Bounds along a uniform stretch of H₆⁴⁺ (regular octahedron)

Two electrons move in the continuum around fixed nuclei: H(1) and H(2) are the poles of a regular octahedron with every edge R, and H(3), H(4), H(5) and H(6) go round its equator. In atomic units Ĥ = h₁ + h₂ + 1/r₁₂ + 14.1213…/R, with h = −∇²/2 − 1/r_H(1) − 1/r_H(2) − 1/r_H(3) − 1/r_H(4) − 1/r_H(5) − 1/r_H(6), and the last term of Ĥ is the Coulomb energy among the centres. A third electron is also added, with its own h and repulsions. The point group is Oh, with H(1) at (0, 0.71, 0)R and the others placed by symmetry. Enclose the lowest singlet, triplet, doublet and quartet at R = 1.25, 2 and 3, and the two-electron levels between those sizes.

Bounds are rounded outwards (lower ones down, upper ones up), with a²L rounded down and the tangents' coefficients up. Gaps come from the printed numbers.

Certified lower bounds on the lowest few levels of h are:

R | 1a₁g | 1t₁u | 1eg | 2a₁g
1.25 | −4.872 | −3.296 | −2.085 | −2.196
2 | −3.387 | −2.611 | −2.000 | −1.770
3 | −2.4279 | −2.0448 | −1.7753 | −1.4532

The electrons' repulsion is positive, so filling those levels gives a lower bound, called bare. Bazley's bound restores part of the repulsion, by the Cauchy–Schwarz inequality 1/r₁₂ ≥ (Q r₁₂ Q)⁻¹ on a set Q of orbital pairs. Correlated Gaussians give the upper bound. If that lies below Bazley's bound ρ on the next level of the same symmetry (or a later one, if several are treated together), their residual, weighted by the inverse kinetic energy, gives a third lower bound (Temple and Lehmann). The lowest singlet has no node and so is totally symmetric, while for other spins the lower bounds are taken over every symmetry and Gaussians are tried in the likeliest. The leading configurations' weights are uncertified. These first tables omit the Coulomb energy among the centres, and give in brackets the gap to the upper bound as a share of the trial function's mean electron repulsion W.

R | lowest singlet found | W | bare | Bazley | ρ | best enclosure
1.25 | ¹A₁g (1a₁g)² 98% | 0.876 | −9.744 | −8.848 (5.2%) | −6.515 | [−8.8026743, −8.8026218] (0.0060%)
2 | ¹A₁g (1a₁g)² 96% | 0.587 | −6.774 | −6.153 (3.7%) | −4.722 | [−6.1313867, −6.1313252] (0.010%)
3 | ¹A₁g (1a₁g)² 94%, (1t₁u)² 3% | 0.397 | −4.8558 | −4.4205 (2.1%) | −3.662 | [−4.4120171, −4.4120056] (0.0029%)

R | lowest triplet found | W | bare | Bazley | ρ | best enclosure
1.25 | ³T₁u 1a₁g 1t₁u 99% | 0.620 | −8.168 | −7.545 (3.1%) | −6.089 | [−7.526035, −7.525932] (0.017%)
2 | ³T₁u 1a₁g 1t₁u 99% | 0.447 | −5.998 | −5.546 (2.6%) | −4.437 | [−5.5345362, −5.5344503] (0.019%)
3 | ³T₁u 1a₁g 1t₁u 98% | 0.320 | −4.4727 | −4.1439 (1.5%) | −3.541 | [−4.1391972, −4.1391783] (0.0059%)

R | lowest doublet found | W | bare | Bazley | ρ | best enclosure
1.25 | ²T₁u | 2.130 | −13.040 | −10.821 (4.3%) | −9.738 | [−10.7530, −10.7293] (1.1%)
2 | ²T₁u | 1.503 | −9.385 | −7.795 (3.3%) | −7.073 | [−7.75176, −7.74481] (0.46%)
3 | ²T₁u | 1.056 | −6.9006 | −5.757 (1.9%) | −5.331 | [−5.7510, −5.7365] (1.4%)

R | lowest quartet found | W | bare | Bazley | ρ | best enclosure
1.25 | ⁴T₁g | 1.772 | −11.464 | −9.636 (2.5%) | −8.435 | [−9.60085, −9.59083] (0.57%)
2 | ⁴T₁g | 1.303 | −8.609 | −7.264 (2.3%) | −6.466 | [−7.24333, −7.23456] (0.67%)
3 | ⁴T₁g | 0.948 | −6.5175 | −5.530 (1.3%) | −5.054 | [−5.52237, −5.51807] (0.45%)

R | triplet − singlet with Bazley's bounds | with the best
1.25 | [1.2576218, 1.322068] | [1.2765868, 1.2767423]
2 | [0.5853252, 0.6185497] | [0.5967890, 0.5969364]
3 | [0.2681056, 0.2813217] | [0.2728084, 0.2728388]

Scaling lengths by R turns R²Ĥ into a kinetic energy plus R times a fixed potential, so for the total energy R²E is concave. At each size a, adding the centres' unrounded energy gives totals L ≤ E ≤ U. Chords of a²L bound R²E from below, and the trial function, of kinetic energy T, gives the tangent a²T + a(U − T)R from above. U is raised by 0.0001, which covers the rounding of T for R ≥ a/2.

a | singlet [L, U] | T | a²L | tangent | halfway to the next size
1.25 | [2.4943, 2.4946] | 2.3018 | 3.8973 | 3.5966 + 0.2410R | E(1.625) ∈ [1.441, 1.499]
2 | [0.9292, 0.9295] | 1.2494 | 3.7168 | 4.9976 − 0.6398R | E(2.5) ∈ [0.509, 0.543]
3 | [0.2950, 0.2953] | 0.7832 | 2.6550 | 7.0488 − 1.4637R | —

a | triplet [L, U] | T | a²L | tangent | halfway to the next size
1.25 | [3.7710, 3.7713] | 2.9169 | 5.8921 | 4.5577 + 1.0680R | E(1.625) ∈ [2.271, 2.363]
2 | [1.5261, 1.5264] | 1.7052 | 6.1044 | 6.8208 − 0.3576R | E(2.5) ∈ [0.897, 0.945]
3 | [0.5679, 0.5681] | 1.0935 | 5.1111 | 9.8415 − 1.5762R | —